Three-index conditions on a few orbitals: H₃GeNH, (5e, 5o)

The model geometry is Cs, with these bond lengths in Å: Ge–N 1.87; N–H1 1.03; Ge–H2, Ge–H4 1.54; Ge–H3 1.54. Angles: H3–Ge–N 115°, H2–Ge–N 106°, H1–N–Ge 112°. Dihedrals: H2–Ge–N–H1 122°, H3–Ge–N–H1 0°. H is the Coulomb Hamiltonian of 5 electrons in the 5 natural orbitals of a ²A″ CASSCF/cc-pVDZ solution, with 19 inner orbitals (15 a′, 4 a″) kept full. This finite model is defined by its integrals in double precision, and its lower bounds say nothing about the continuum.

Orbitals (Cs labels; main atomic weights):
1 (a′): σ(Ge–H2, Ge–H4); H2/H4 1s 51%, Ge 4p 25%
2 (a″): σ(Ge–H2, Ge–H4); H2/H4 1s 56%, Ge 4p 42%
3 (a″): N 2p
4 (a′): σ*(Ge–H2, Ge–H4); H2/H4 1s 45%, Ge 4s 31%
5 (a″): σ*(Ge–H2, Ge–H4); Ge 4p 52%, H2/H4 1s 39%

The determinant Φ with occupations |22100⟩ and unpaired spins up lies at −2132.0561 hartree. E is H's lowest doublet eigenvalue, in millihartree (mEh) from there, and −E will be called the correlation energy. On which orbitals must T1 and T2′ be imposed to mend the DQG lower bound?

Energy bounds are rounded outwards (lower ones down, upper ones up). The gaps and percentages that follow come from the printed numbers, and are rounded up where marked ≤.

⟨H⟩ is linear in the one- and two-electron density matrices (the moments), so its minimum under conditions that every state obeys is a lower bound, here certified in interval arithmetic. The minimizing moments are called the optimum. With annihilators a, occupations n = a†a and their total N, ⟨B†B⟩ ≥ 0 for any linear combination B of monomials aa (D), a†a† (Q) or a†a (G). For aaa (T1) or a†aa (T2), the three-electron terms cancel in ⟨B†B + BB†⟩ ≥ 0. T2′ is ⟨B†B + CC†⟩ ≥ 0, where C is of type a†aa and B adds single annihilators to it. With S_z = S = 1/2, the sum rules are ⟨X(N↑ − 3)⟩ = ⟨X(N↓ − 2)⟩ = ⟨XS₊⟩ = 0 for X = 1 or a†a.

Full CI (39 ²A″ functions) gives a state Ψ with the leading weights |22100⟩ 0.978, |11111⟩ 0.0088, |20120⟩ 0.0040, |02120⟩ 0.0034, |20102⟩ 0.0028, |02102⟩ 0.00096 and occupations 1.981, 1.976, 1.000, 0.025, 0.017. Ψ proves E ≤ −28.6707 and is numerically exact, so a lower bound's gap to that is its own slack. DQG gives E ≥ −29.002 in 0.1 s, a gap of 0.3313 mEh, or 1.2% of the correlation energy.

Restricted to k orbitals, T1 and T2′ are matrices with one row for each operator, or C(2k,3) + 2k C(2k,2) + 2k rows. The DQG optimum, with (uncertified) occupations 1.981, 1.976, 1.000, 0.025, 0.018, violates them by over 10⁻⁵ on 2 of the 10 pairs, 8 of the 10 triples and 5 of the 5 quadruples of orbitals. An eigenvalue is the least value of a condition's mean square over B with coefficients of norm 1. Each line below adds the conditions on one of the most violated sets to DQG, or on all sets of a size at once, as separate matrices.
orbitals | rows | lowest eigenvalue | E ≥ | DQG gap closed
{4,5} | 32 | −0.00011 | −29.001 | 0.3%
{1,2} | 32 | −0.00002 | −29.002 | 0%
{1,2,5} | 116 | −0.00036 | −28.966 | 11%
{1,4,5} | 116 | −0.00027 | −28.982 | 6.0%
{1,2,4} | 116 | −0.00023 | −28.986 | 4.8%
{1,2,4,5} | 288 | −0.00098 | −28.7915 | 64%
{1,2,3,5} | 288 | −0.00060 | −28.7994 | 61%
{1,3,4,5} | 288 | −0.00057 | −28.8172 | 56%
{2,3,4,5} | 288 | −0.00039 | −28.8406 | 49%
all pairs | 320 | – | −28.999 | 0.9%
all triples | 1160 | – | −28.924 | 24%
all quadruples | 1440 | – | −28.7239 | 84%

Now grow the best of those quadruples, 1, 2 [σ(Ge–H2, Ge–H4)] and 4, 5 [σ*(Ge–H2, Ge–H4)], by adding each time the orbital that exposes the lowest eigenvalue. The DQG optimum violates T1 on the set. Take B₁ = a₅↑a₁↓a₁↑ and B₂ = a₄↑a₂↓a₁↑ (braces are anticommutators).
rounded mean of | Ψ | DQG
{B₁†, B₁} = n₁↑n₁↓n₅↑ + (1−n₁↑)(1−n₁↓)(1−n₅↑) = 1 − n₁↑ − n₁↓ − n₅↑ + n₁↑n₁↓ + n₁↑n₅↑ + n₁↓n₅↑ | 0.00673 | 0.00807
{B₂†, B₂} = n₁↑n₂↓n₄↑ + (1−n₁↑)(1−n₂↓)(1−n₄↑) | 0.00482 | 0.00403
{B₁†, B₂} = [n₁↑ + (1−n₁↑)]a†₁↓a†₅↑a₄↑a₂↓ = a†₁↓a†₅↑a₄↑a₂↓ | 0.00564 | 0.00598
In the last column the cross term's size exceeds the Cauchy–Schwarz limit √(0.00807×0.00403) = 0.00570. For B = 2B₁ − 3B₂, ⟨B†B + BB†⟩ = 4×0.00807 + 9×0.00403 − 12×0.00598 = −0.00321, against 0.00262 in Ψ.
The DQG optimum violates T2′ on the set. Take B₁ = a†₅↑a₄↓a₂↑ and B₂ = a†₄↑a₄↓a₁↑.
rounded mean of | Ψ | DQG
{B₁†, B₁} = n₂↑n₄↓(1−n₅↑) + (1−n₂↑)(1−n₄↓)n₅↑ = n₅↑ + n₂↑n₄↓ − n₂↑n₅↑ − n₄↓n₅↑ | 0.00673 | 0.00792
{B₂†, B₂} = n₁↑(1−n₄↑)n₄↓ + (1−n₁↑)n₄↑(1−n₄↓) | 0.00468 | 0.00370
{B₁†, B₂} = −[n₄↓ + (1−n₄↓)]a†₂↑a†₄↑a₅↑a₁↑ = −a†₂↑a†₄↑a₅↑a₁↑ | −0.00545 | −0.00574
In the last column the cross term's size exceeds the Cauchy–Schwarz limit √(0.00792×0.00370) = 0.00541. For B = 2B₁ + 3B₂, ⟨B†B + BB†⟩ = 4×0.00792 + 9×0.00370 − 12×0.00574 = −0.00390, against 0.00364 in Ψ. With 288 rows on {1,2,4,5} (0.3 s), E ≥ −28.7915: 64% of the DQG gap is closed.

Orbital 3 [N 2p] comes last. The previous optimum violates T1 on the enlarged set. Take B₁ = a₄↓a₃↑a₂↑ and B₂ = a₃↓a₃↑a₁↑.
rounded mean of | Ψ | optimum
{B₁†, B₁} = n₂↑n₃↑n₄↓ + (1−n₂↑)(1−n₃↑)(1−n₄↓) = 1 − n₂↑ − n₃↑ − n₄↓ + n₂↑n₃↑ + n₂↑n₄↓ + n₃↑n₄↓ | 0.00560 | 0.00559
{B₂†, B₂} = n₁↑n₃↑n₃↓ + (1−n₁↑)(1−n₃↑)(1−n₃↓) | 0.00053 | 0.00052
{B₁†, B₂} = [n₃↑ + (1−n₃↑)]a†₂↑a†₄↓a₃↓a₁↑ = a†₂↑a†₄↓a₃↓a₁↑ | 0.00168 | 0.00191
In the last column the cross term's size exceeds the Cauchy–Schwarz limit √(0.00559×0.00052) = 0.00170. For B = B₁ − 3B₂, ⟨B†B + BB†⟩ = 0.00559 + 9×0.00052 − 6×0.00191 = −0.00119, against 0.00029 in Ψ.
The previous optimum violates T2′ on the enlarged set. Take B₁ = a†₅↓a₄↑a₂↓, B₂ = a†₃↓a₄↑a₂↓ and B₃ = a†₄↓a₄↑a₁↓.
rounded mean of | Ψ | optimum
{B₁†, B₁} = n₂↓n₄↑(1−n₅↓) + (1−n₂↓)(1−n₄↑)n₅↓ = n₅↓ + n₂↓n₄↑ − n₂↓n₅↓ − n₄↑n₅↓ | 0.006640 | 0.006879
{B₂†, B₂} = n₂↓(1−n₃↓)n₄↑ + (1−n₂↓)n₃↓(1−n₄↑) | 0.006179 | 0.006179
{B₃†, B₃} = n₁↓n₄↑(1−n₄↓) + (1−n₁↓)(1−n₄↑)n₄↓ | 0.004679 | 0.004432
{B₁†, B₂} = −[n₂↓n₄↑ − (1−n₂↓)(1−n₄↑)]a†₃↓a₅↓ = (1 − n₂↓ − n₄↑)a†₃↓a₅↓ | 0.000091 | 0.000056
{B₁†, B₃} = −[n₄↑ + (1−n₄↑)]a†₂↓a†₄↓a₅↓a₁↓ = −a†₂↓a†₄↓a₅↓a₁↓ | −0.005318 | −0.005314
{B₂†, B₃} = −[n₄↑ + (1−n₄↑)]a†₂↓a†₄↓a₃↓a₁↓ = −a†₂↓a†₄↓a₃↓a₁↓ | −0.001599 | −0.001574
For B = 3B₁ + B₂ + 4B₃, the last column gives ⟨B†B + BB†⟩ = 9×0.006879 + 0.006179 + 16×0.004432 + 6×0.000056 − 24×0.005314 − 8×0.001574 = −0.000790, against 0.000925 in Ψ. With 580 rows on {1,2,3,4,5} (1.1 s), E ≥ −28.6708: 99.97% of the DQG gap is closed, and 0.0001 mEh (≤ 0.00035% of the correlation energy) is left.

Leaving one orbital out loses part of the full gain, from DQG to T1 and T2′ on all orbitals:
orbital | occupation in Ψ | E ≥ | share of the full gain lost
1 [σ(Ge–H2, Ge–H4)] | 1.981 | −28.8406 | 51%
2 [σ(Ge–H2, Ge–H4)] | 1.976 | −28.8172 | 44%
3 [N 2p] | 1.000 | −28.7915 | 36%
4 [σ*(Ge–H2, Ge–H4)] | 0.025 | −28.7994 | 39%
5 [σ*(Ge–H2, Ge–H4)] | 0.017 | −28.8706 | 60%

So 4 of the 5 orbitals, with 50% of the rows, bring 64% of what all 5 gain.